Random isotopes in a harmonic face-centred cubic lattice: the zero-point energy

Atoms of mass 1 on the infinite face-centred cubic lattice have one displacement x each. A site has 12 neighbours. A bond costs ½K(x_i − x_j)², with K = 1, and each site has a tether ½x². Independently, with probability 3/4, each atom has its mass multiplied by 1/4.
Bound the quantum ground-state energy per atom, e, with ħ = 1.

Bounds and ranges, including those in percent, are rounded outwards (lower ends down, upper ends up). Gaps and other percentages come from the printed bounds.

Let ξ = 1 or 4 be the factor on an atom's inverse mass, so that ξ_k = ⟨ξᵏ⟩ = 13/4, 49/4, 193/4, 769/4, 3073/4. With D the force-constant matrix in mass-weighted coordinates, e = ½ tr √D per atom. This is 1.78151 to 1.78152 if every ξ = 1, and 3.56302 to 3.56303 if every ξ = 4. It is jointly concave in the ξ's and, as a trace norm, jointly convex in their square roots. By Jensen's inequality, the uniform crystal with ξ = 13/4 gives e ≤ 3.2117, and that with ξ = 49/16 = ⟨√ξ⟩² gives e ≥ 3.1176. The latter is also the energy of two pure domains, up to rounding.

At most μ₀ = 1 mode per atom can have ω > 0. The moments μ_k = tr Dᵏ per atom are sums over closed walks on the atoms. Staying has the weight 13/m, and stepping along a bond −K/m. Using one atom j times brings a factor ξ_j:
μ₁ = 13ξ₁ = 169/4
μ₂ = 169ξ₂ + 12ξ₁² = 2197
μ₃ = 2197ξ₃ + 468ξ₁ξ₂ − 48ξ₁³ = 491959/4
μ₄ = 28561ξ₄ + 8112ξ₁ξ₃ + 4068ξ₂² − 2232ξ₁²ξ₂ + 264ξ₁⁴ = 227648741/32
μ₅ = 371293ξ₅ + 131820ξ₁ξ₄ + 132600ξ₂ξ₃ − 31980ξ₁²ξ₃ − 32220ξ₁ξ₂² + 14760ξ₁³ξ₂ − 1680ξ₁⁵ ≈ 4.195691×10⁸

Now 2e sums ω over the modes, and μ_k sums ω²ᵏ. By Hölder's inequality, e ≤ ½√(μ₀μ₁) ≤ 3.2500 and e ≥ ½√(μ₁³/μ₂) ≥ 2.9295. Polynomials that are nonnegative for ω ≥ 0 and have no odd power beyond ω, summed over the modes, do better:
(ω − 4)²(ω − 8)²(ω² + 24ω + 176) = ω⁶ − 192ω⁴ + 19200ω² − 110592ω + 180224 ≥ 0, so 221184e ≤ 180224μ₀ + 19200μ₁ − 192μ₂ + μ₃, or e ≤ 3.1313.
ω(ω − 5)²(ω − 8)²(209ω³ + 5434ω² + 50441ω + 175760) = 209ω⁸ − 38802ω⁶ + 2673089ω⁴ − 102084800ω² + 281216000ω ≥ 0, so 562432000e ≥ 102084800μ₁ − 2673089μ₂ + 38802μ₃ − 209μ₄, or e ≥ 3.0683.

Such polynomials with n double roots need the moments up to μ_2n, and the best roots are Gauss nodes. The moments are exact, from an expansion in the fluctuations of ξ with the listed number of terms.
n | μ_2n/μ_(2n−1) | terms | e ≥ | e ≤ | gap/upper bound | seconds from n − 1 to n
2 | 57.8 | 1392 | 3.074 | 3.129 | 1.8% | 0.007
3 | 59.8 | 20820 | 3.1107 | 3.1208 | 0.32% | 0.05
4 | 61.0 | 284222 | 3.1165 | 3.1198 | 0.11% | 0.7
5 | 61.8 | 3746642 | 3.11807 | 3.11939 | 0.042% | 14
In all, 3.11807 ≤ e ≤ 3.11939.

The random mixture lies 0.01% to 0.06% above two pure domains, so zero-point motion strictly favours demixing. At other probabilities, with n = 4 or the domains for the lower bound:
probability | μ₁ | μ₂ | e ≥ | e ≤ | excess over domains
0.1 | 16.9 | 442.78 | 1.95966 (domains) | 1.96100 | at most 0.069%
0.25 | 22.75 | 839.5 | 2.22688 (domains) | 2.22901 | at most 0.096%
0.5 | 32.5 | 1511.5 | 2.67226 (domains) | 2.67508 | at most 0.11%
0.9 | 48.1 | 2614.78 | 3.38486 (domains) | 3.38590 | at most 0.031%